Choosing moments to bound the energy of a 16-site piece of the square lattice in the Hubbard model

The sites, with one orbital each, lie on a square grid:

     1
 2   3   4
 5   6   7   8
         9  10  11  12  13
                14  15  16

The 20 nearest-neighbour bonds are 2–3–4, 5–6–7–8, 9–10–11–12–13, 14–15–16, 1–3, 2–5, 3–6, 4–7, 7–9, 8–10, 11–14, 12–15 and 13–16. The Hamiltonian is H = −t Σ hᵢⱼ + U Σ nᵢ↑nᵢ↓, where hᵢⱼ = Σσ (c†ᵢσ cⱼσ + h.c.) hops along a bond. Here t = 1 and U = 4, so energies are in units of t.

E₀ is the lowest energy of this finite lattice model with 16 electrons. Which of 11 families of constraints raise a lower bound on it most?

Bounds are rounded outwards (lower ones down, upper ones up). Unless stated otherwise, gaps and percentages come from the printed numbers.

The one-electron levels are ±2.726, ±2.483, ±1.941, ±1.163, ±0.874, ±0.644, ±0.329 and 0 (twice), so 16 free electrons leave an open shell, with two in the two orbitals at 0, at a total of −20.32. With the interaction, the best determinant found, with Sᶻ = 1, gives E₀ ≤ −8.598, and a matrix-product state of bond dimension 200 gives E₀ ≤ −9.823. Their difference, 1.225, serves as the correlation energy.

A ground state makes the matrix ⟨A†B⟩ positive semidefinite for A, B in any list of operators, and has ⟨A†(Σnᵢ − 16)⟩ = 0, so the least ⟨H⟩ under these conditions is a lower bound. The first list has 1, cᵢσ, nᵢ, nᵢ↑nᵢ↓, cᵢ↑cᵢ↓, the spins Sᵢ and their adjoints. Averaging over spin rotations, particle–hole conjugation and the symmetry (8↔9) leaves 495 unknown moments, and the bound is −20.319, which up to rounding is no better than dropping the interaction. No state has the optimal moments found. They make site 3 empty, single and double with probabilities p₀ = 0.000, p₁ = 1.000 and p₂ = 0.000, for which Cauchy–Schwarz limits √(⟨h₁₃⟩² + ⟨h₂₃⟩² + ⟨h₃₄⟩² + ⟨h₃₆⟩²) to √(8p₁)(√p₀ + √p₂) = 0.00, yet they have √(1.466² + 0.856² + 0.972² + 0.362²) = 1.99.

At site 6 the equations of motion are
  [c₆↑, H] = −c₃↑ − c₅↑ − c₇↑ + 4n₆↓c₆↑,
  [n₆↓c₆↑, H] = 4n₆↓c₆↑ − (n₆↓c₃↑ − S⁻₆c₃↓ + c†₃↓c₆↑c₆↓) − (n₆↓c₅↑ − S⁻₆c₅↓ + c†₅↓c₆↑c₆↓) − (n₆↓c₇↑ − S⁻₆c₇↓ + c†₇↓c₆↑c₆↓).
They suggest some of these 11 candidates, each taken together with adjoints, spin-rotated images and i ↔ j:
- Hubbard operators: nᵢ↓cᵢ↑ on the 16 sites
- hops: Σσ c†ᵢσ cⱼσ on the 20 bonds
- spin-flip hops: c†ᵢ↑cⱼ↓ on the 20 bonds
- spin-dressed electrons: Sᶻᵢcⱼ↑ + S⁻ᵢcⱼ↓ on the 20 bonds
- charge-dressed electrons: nᵢcⱼ↑ on the 20 bonds
- pair-dressed holes: c†ⱼ↓cᵢ↑cᵢ↓ on the 20 bonds
- exchange operators: Sᵢ·Sⱼ on the 20 bonds
- distant spin dressings: Sᶻᵢcₖ↑ + S⁻ᵢcₖ↓ on the 25 pairs i, k two bonds apart
- distant charge dressings: nᵢcₖ↑ on the 25 pairs i, k two bonds apart
- three-site density matrices: ρ ⪰ 0 on the 35 connected triples
- stationarity conditions: ⟨[H, A†B]⟩ = 0, true of any eigenstate, for A and B of the form cᵢ↑ or nᵢ↓cᵢ↑

Each round tries every candidate left. The table gives the share of the remaining gap that it closes, and the best is kept. A row ends when its family is kept, and too large means over 3500 moments. Nothing tried in round 4 reaches 2%, so we stop there. Figures for sets whose bounds aren't printed use unrounded values.

candidate | round 1 | round 2 | round 3 | round 4
Hubbard operators | 82%
hops | 39% | 0% | 0% | too large
spin-flip hops | <0.1% | 0% | 7% | 0.1%
spin-dressed electrons | 0% | 56%
charge-dressed electrons | 54% | 11% | 2% | too large
pair-dressed holes | 40% | 4% | 1% | too large
exchange operators | 0% | 0% | 0% | 0%
distant spin dressings | 0% | 40% | 47%
distant charge dressings | 0% | 7% | 4% | too large
three-site density matrices | 57% | 21% | 31% | too large
stationarity conditions | 0% | 0% | 1% | 0.5%

round | added | moments | largest block | seconds for the kept set | E₀ ≥ | gap/correlation energy
1 | Hubbard operators | 650 | 30 | 0.2 | −11.735 | 156%
2 | spin-dressed electrons | 1403 | 66 | 0.9 | −10.667 | 69%
3 | distant spin dressings | 3043 | 109 | 8.5 | −10.272 | 37%

The spin-dressed electrons work together with the Hubbard operators: they raise the bound by under 0.001 in round 1, but by 1.068 in round 2. Once the Hubbard operators are in, the gain from three-site density matrices falls from 5.991 to 0.405. Leaving one family out of the final set multiplies its gap by 23 (Hubbard operators), 2.6 (spin-dressed electrons) and 1.88 (distant spin dressings).

Here are some uncertified moments of the optima found, beside the symmetry-averaged trial state's. Spin correlations are left out where the energy needn't fix them yet.

moment | round 1 | round 2 | round 3 | trial state
⟨n₁↑n₁↓⟩ | 0.048 | 0.056 | 0.060 | 0.063
⟨n₂↑n₂↓⟩ | 0.071 | 0.081 | 0.084 | 0.086
⟨n₃↑n₃↓⟩ | 0.118 | 0.120 | 0.127 | 0.126
⟨n₄↑n₄↓⟩ | 0.067 | 0.078 | 0.083 | 0.085
⟨n₅↑n₅↓⟩ | 0.085 | 0.089 | 0.095 | 0.097
⟨n₆↑n₆↓⟩ | 0.080 | 0.093 | 0.099 | 0.099
⟨n₇↑n₇↓⟩ | 0.116 | 0.119 | 0.130 | 0.130
⟨h₁₃⟩ | 1.058 | 1.038 | 1.032 | 1.072
⟨h₂₃⟩ | 0.762 | 0.726 | 0.715 | 0.677
⟨h₂₅⟩ | 1.022 | 0.999 | 0.980 | 0.998
⟨h₃₄⟩ | 0.839 | 0.812 | 0.807 | 0.756
⟨h₃₆⟩ | 0.543 | 0.480 | 0.470 | 0.454
⟨h₄₇⟩ | 0.855 | 0.842 | 0.848 | 0.856
⟨h₅₆⟩ | 0.948 | 0.926 | 0.936 | 0.889
⟨S₁·S₃⟩ | – | −0.405 | −0.366 | −0.388
⟨S₂·S₃⟩ | – | −0.271 | −0.188 | −0.182
⟨S₂·S₅⟩ | – | −0.403 | −0.351 | −0.370
⟨S₃·S₄⟩ | – | −0.298 | −0.218 | −0.213
⟨S₃·S₆⟩ | – | −0.210 | −0.115 | −0.120
⟨S₄·S₇⟩ | – | −0.311 | −0.238 | −0.265

With the multipliers checked in interval arithmetic, the families kept give −10.272 ≤ E₀ ≤ −9.823. For other values of U, here is the bracket with the first list and Hubbard operators, and the share of it that one more family closes.

U | −8 | −2 | 1 | 2 | 8 | 16
E₀ ≤ | −69.875 | −29.907 | −16.804 | −13.907 | −5.875 | −3.154
E₀ ≥ | −71.960 | −30.989 | −17.284 | −14.989 | −7.960 | −4.639
hops | 0% | 0% | 0% | 0% | 0% | 0%
spin-flip hops | 0% | 0% | 0% | 0% | 0% | 0%
spin-dressed electrons | 10% | 13% | 54% | 56% | 57% | 60%
charge-dressed electrons | 17% | 13% | 9% | 10% | 14% | 15%
pair-dressed holes | 15% | 10% | 6% | 4% | 3% | 2%
exchange operators | 0% | 0% | 0% | 0% | 0% | 0%
distant spin dressings | 6% | 26% | 57% | 49% | 30% | 18%
distant charge dressings | 11% | 21% | 22% | 13% | 3% | 1%
three-site density matrices | 28% | 16% | 16% | 16% | 28% | 32%
stationarity conditions | 0% | 0% | 0% | 0% | 0% | 0%